Certifying the spin gap of a C₁₂H₁₂ dication with one square in the Hubbard model

The neutral parent is C₁₂H₁₂, with the SMILES [CH2]C(=C)C([CH2])=CC1=CC(C=C)=C1. Its 12 carbons, numbered in that order, have one π orbital each, and the 12 bonds are 1–2–3, 4–5, 6–7–8–9–10–11, 2–4, 4–6, 7–12 and 9–12. The Hamiltonian is H = −t Σ hᵢⱼ + U Σ nᵢ↑nᵢ↓, where hᵢⱼ = Σσ (c†ᵢσ cⱼσ + h.c.) hops along a bond. Here t = 1 and U = 1, so energies are in units of t.

For 10 π electrons in this finite lattice model, E(S) is the lowest energy with total spin S. Which spin lies lowest, and by how much?

Bounds are rounded outwards (lower ones down, upper ones up). Gaps and percentages come from the rounded numbers.

The Hückel levels are ±2.323, ±1.974, ±1.306, ±0.934, ±0.357 and 0 (twice), so 10 free electrons close a shell below a gap of 0.357. The table has the first four of the six possible spins.

S | multiplets | free electrons | E(S) ≤ (Lanczos vector)
0 | 169,884 | −13.79 | −11.776
1 | 283,140 | −13.43 | −11.636
2 | 141,570 | −12.50 | −10.991
3 | 30,030 | −10.83 | −9.664

The trial states suggest Δ = E(1) − E(0) ≈ 0.140, but a positive lower bound on Δ needs a lower bound on E(1) above −11.776. We minimize ⟨H⟩ over moments for which ⟨A†B⟩ is a positive semidefinite matrix, and verify the dual solution in interval arithmetic. The sector enters as ⟨A†Z⟩ = 0 for Z = Σnᵢ − 10 and the total Sᶻ − S and S⁺, which annihilate a multiplet's top state. Moments are averaged over the four permutations of the atoms that preserve H. Rung 0 draws A and B from 1, cᵢσ, nᵢ, nᵢ↑nᵢ↓, cᵢ↑cᵢ↓ and the spins Sᵢ, and each later rung adds a family, all together with adjoints, spin-rotated images and i ↔ j.

rung | added | moments | seconds | E(0) ≥ | E(1) ≥ | Δ ≥ | Δ ≤
0 | – | 347 and 635 | 1 | −13.790 | −13.433 | −1.657 | 2.154
1 | nᵢ↓cᵢ↑ on the 12 atoms | 486 and 913 | 1.4 | −12.095 | −11.849 | −0.073 | 0.459
2 | Sᶻᵢcⱼ↑ + S⁻ᵢcⱼ↓ on the 12 bonds | 934 and 1839 | 6.3 | −11.910 | −11.767 | 0.009 | 0.274
3 | Sᶻᵢcₖ↑ + S⁻ᵢcₖ↓ on the 14 pairs i, k two bonds apart | 1729 and 3579 | 33 | −11.832 | −11.704 | 0.072 | 0.196

Rung 2 is the first to prove Δ > 0, and the last bracket is 89% as wide as the expected gap. For the other spins, rung 1 without the condition on S⁺ gives E(S) ≥ −11.166 for all S ≥ 2. So the ground state is a singlet, and these bounds put every other spin at least 0.072 higher. The differences of each rung's two lower bounds, 0.246, 0.143 and 0.128 from rung 1 on, are only estimates. At rung 2, a rotation-invariant mixture with only ⟨S²⟩ ≥ 2 has 934 moments and gives E(1) ≥ −11.910, a loss of 0.143. Keeping Sᶻ = 1 but dropping the condition on S⁺ gives −11.767, with no loss at these digits.

Some uncertified moments at rung 3, beside the symmetry-averaged trial states', are:

moment | S = 0, optimum | S = 0, trial | S = 1, optimum | S = 1, trial
⟨Sᶻ₁⟩ | 0.000 | 0.000 | 0.122 | 0.0002
⟨Sᶻ₂⟩ | 0.000 | 0.000 | −0.007 | 0.001
⟨Sᶻ₄⟩ | 0.000 | 0.000 | 0.002 | −0.006
⟨Sᶻ₅⟩ | 0.000 | 0.000 | 0.155 | 0.152
⟨Sᶻ₆⟩ | 0.000 | 0.000 | 0.091 | 0.102
⟨Sᶻ₇⟩ | 0.000 | 0.000 | 0.040 | 0.032
⟨Sᶻ₈⟩ | 0.000 | 0.000 | 0.156 | 0.274
⟨Sᶻ₉⟩ | 0.000 | 0.000 | 0.060 | 0.062
⟨h₁₂⟩ | 1.290 | 1.296 | 1.276 | 1.298
⟨h₂₄⟩ | 0.710 | 0.696 | 0.724 | 0.693
⟨h₄₅⟩ | 1.499 | 1.574 | 1.379 | 1.417
⟨h₄₆⟩ | 0.990 | 0.924 | 1.071 | 1.069
⟨h₆₇⟩ | 1.343 | 1.439 | 1.177 | 1.184
⟨h₇₈⟩ | 0.842 | 0.805 | 0.899 | 0.903
⟨h₈₉⟩ | 1.016 | 1.053 | 0.942 | 0.933
⟨h₉,₁₀⟩ | 0.950 | 0.898 | 1.029 | 1.031
electrons per orbital at −0.934 | 1.958 | 1.964 | 1.914 | 1.963
electrons per orbital at −0.357 | 1.666 | 1.947 | 1.024 | 0.995
electrons per orbital at 0.000 | 0.165 | 0.019 | 0.519 | 0.510
electrons per orbital at 0.357 | 0.045 | 0.046 | 0.037 | 0.022

For other values of U the first rungs give these lower bounds on Δ.

U | E(0) ≤ | E(1) ≤ | difference | rung 1 | rung 2
2 | −10.215 | −10.214 | 0.001 | −0.664 | −0.353
4 | −8.295 | −8.289 | 0.006 | −1.446 | −0.695
8 | −6.508 | −6.512 | −0.004 | −2.214 | −0.964
16 | −5.385 | −5.386 | −0.001 | −2.614 | −1.068